Ground-state bootstrap of coupled anharmonic modes

On the whole of ℝ², with ħ = 1, H = ½(p_x² + p_y²) + V and
  V = 0.5x² + 0.5x⁴ + 2y² + 0.25y⁴ + 0.1x²y − 0.1x²y² − 0.5xy.
Bound the ground energy E₀ on both sides.

Bounds, including derived ones, are rounded outwards (lower ones down, upper ones up). Widths and growth factors come from the printed numbers, and keep two significant digits.

The partial derivatives of V are
  V_x = 2x³ − 0.2xy² + 0.2xy + x − 0.5y
  V_y = −0.2x²y + y³ + 0.1x² − 0.5x + 4y
Stationarity, ⟨[H, O]⟩ = 0, gives
  O = xp_x: ⟨p_x²⟩ = 2⟨x⁴⟩ − 0.2⟨x²y²⟩ + 0.2⟨x²y⟩ + ⟨x²⟩ − 0.5⟨xy⟩
  O = yp_y: ⟨p_y²⟩ = −0.2⟨x²y²⟩ + ⟨y⁴⟩ + 0.1⟨x²y⟩ − 0.5⟨xy⟩ + 4⟨y²⟩
  O = p_x: 2⟨x³⟩ − 0.2⟨xy²⟩ + 0.2⟨xy⟩ + ⟨x⟩ − 0.5⟨y⟩ = 0
  O = p_y: −0.2⟨x²y⟩ + ⟨y³⟩ + 0.1⟨x²⟩ − 0.5⟨x⟩ + 4⟨y⟩ = 0
So E₀ = ⟨ε⟩, with ε = 1.5x⁴ − 0.3x²y² + 0.75y⁴ + 0.25x²y + x² − xy + 4y².

Every state has ⟨O†O⟩ ≥ 0, and the ground state also has ⟨O†[H, O]⟩ ≥ 0, as O cannot lower its energy. For O = ∂_x + W, with a polynomial W, these are ⟨P⟩ ≥ 0 and ⟨N⟩ ≥ 0, where
  P = xV_x + W² − W_x, N = ½V_xx − 2WV_x + 0.5|∇W|², and likewise in the other variables.

From below:
  O = ∂_x + 1.3x − 0.15y: P₁ = 2x⁴ − 0.2x²y² + 0.2x²y + 2.69x² − 0.89xy + 0.0225y² − 1.3
  O = ∂_y − 0.15x + 2y + 0.05x²: P₂ = 0.0025x⁴ − 0.2x²y² + y⁴ − 0.015x³ + 0.3x²y + 0.0225x² − 1.1xy + 8y² − 2
  ε − 0.5P₁ − 0.5P₂ = 0.49875x⁴ − 0.1x²y² + 0.25y⁴ + 0.0075x³ − 0.35625x² − 0.005xy − 0.01125y² + 1.65
This equals 1.576 + vᵀGv, where the positive pivots of G's Gaussian elimination show that it is a sum of squares:
  v = (y², xy, x², x, 1), G = [0.25, 0, −0.06, 0, −0.005625; 0, 0.02, 0, 0, −0.0025; −0.06, 0, 0.49875, 0.00375, −0.18; 0, 0, 0.00375, 0.00375, 0; −0.005625, −0.0025, −0.18, 0, 0.074], pivots ≈ 0.25, 0.020, 0.48, 0.0037, 0.0051
Hence E₀ ≥ 1.576.

From above:
  O = ∂_x + 2x: N₃ = −8x⁴ + 0.8x²y² − 0.8x²y − x² + 2xy − 0.1y² + 0.1y + 2.5
  O = ∂_y + 2.2y: N₄ = 0.88x²y² − 4.4y⁴ − 0.44x²y − 0.1x² + 2.2xy − 16.1y² + 4.42
  −ε − 0.27N₃ − 0.24N₄ = 0.66x⁴ − 0.1272x²y² + 0.306y⁴ + 0.0716x²y − 0.706x² − 0.068xy − 0.109y² − 0.027y − 1.7358
This equals −2 + vᵀGv:
  v = (y², xy, x², y, 1), G = [0.306, 0, −0.1, 0, −0.06; 0, 0.0728, 0, 0, −0.034; −0.1, 0, 0.66, 0.0358, −0.353; 0, 0, 0.0358, 0.011, −0.0135; −0.06, −0.034, −0.353, −0.0135, 0.2642], pivots ≈ 0.31, 0.073, 0.63, 0.0090, 0.0085
Hence E₀ ≤ 2.

Give weight 1 to x and y and weight 2 to each momentum. Both conditions, for all O up to a total weight, and stationarity, for products of two such O, form a semidefinite program in the moments. Its least and greatest ⟨H⟩ bound E₀, and its duals are checked exactly. The width between the bounds is relative to the zero-point energy, E₀ − min V ≈ 1.73.

constraints | free moments | lower | upper | width | seconds
⟨V⟩ with position moments only | 14 | −0.0001 | none | — | 0.01
weight 2, without ⟨O†[H, O]⟩ ≥ 0 | 11 | 1.58 | none | — | 0.03
weight 2 (8 operators) | 17 | 1.58 | 1.95 | 0.21 | 0.03
weight 3 (16 operators) | 35 | 1.72600 | 1.7365 | 0.0061 | 0.1
weight 4 (30 operators) | 52 | 1.7267070 | 1.726805 | 5.7×10⁻⁵ | 0.5
weight 5 (50 operators) | 85 | 1.72670944 | 1.72670952 | 4.6×10⁻⁸ | 3

Trial states give E₀ ≤ 1.7317 (Hartree product) and E₀ ≤ 1.72670946 (44 oscillator states a variable). The bootstrap's upper bound passes the first at weight 4.

With constraints left out at weight 4, each bound's distance from the opposite end of the best interval, [1.72670944, 1.72670946], grows by the factor in brackets:

restriction | lower | upper
momenta appear in no product | 1.7243 (×980) | 1.95 (×2300)
no product of two momenta | 1.726689 (×8.3) | 1.72682 (×1.2)
⟨O†O⟩ only without momenta | 1.62 (×43000) | 1.745 (×190)
⟨O†[H, O]⟩ ≥ 0 only to weight 3, stationarity kept | 1.72600 (×290) | 1.7365 (×100)
no O of weight 4 acts on y | 1.726676 (×14) | 1.7283 (×17)

The same constraints bound other means. The further columns are uncertified.

mean of | certified at weight 4 | a loose optimum at weight 2, without ⟨O†[H, O]⟩ ≥ 0 | Hartree product state
x | [−0.00265, −0.00250] | −0.0031 | −0.0013
y | [−0.007058, −0.007041] | −0.0086 | −0.0068
x² | [0.30999, 0.31027] | 0.39 | 0.31
y² | [0.23433, 0.23435] | 0.25 | 0.23
xy | [0.01947, 0.01951] | 0.028 | 0 within 10⁻⁴
x⁴ | [0.26721, 0.26744] | 0.15 | 0.26
p_x² | [0.81943, 0.81964] | 0.65 | 0.82

The covariance of x and y is in [0.01945, 0.01950], so they are correlated. The variance of y is at least 0.234, so the dipole sum rule makes its polarizability at least 4 × 0.234² ≥ 0.219. The harmonic approximation min V + ½Σω, with min V ≈ 0 and ω ≈ 0.96, 2.02, gives 1.49, which is provably too low.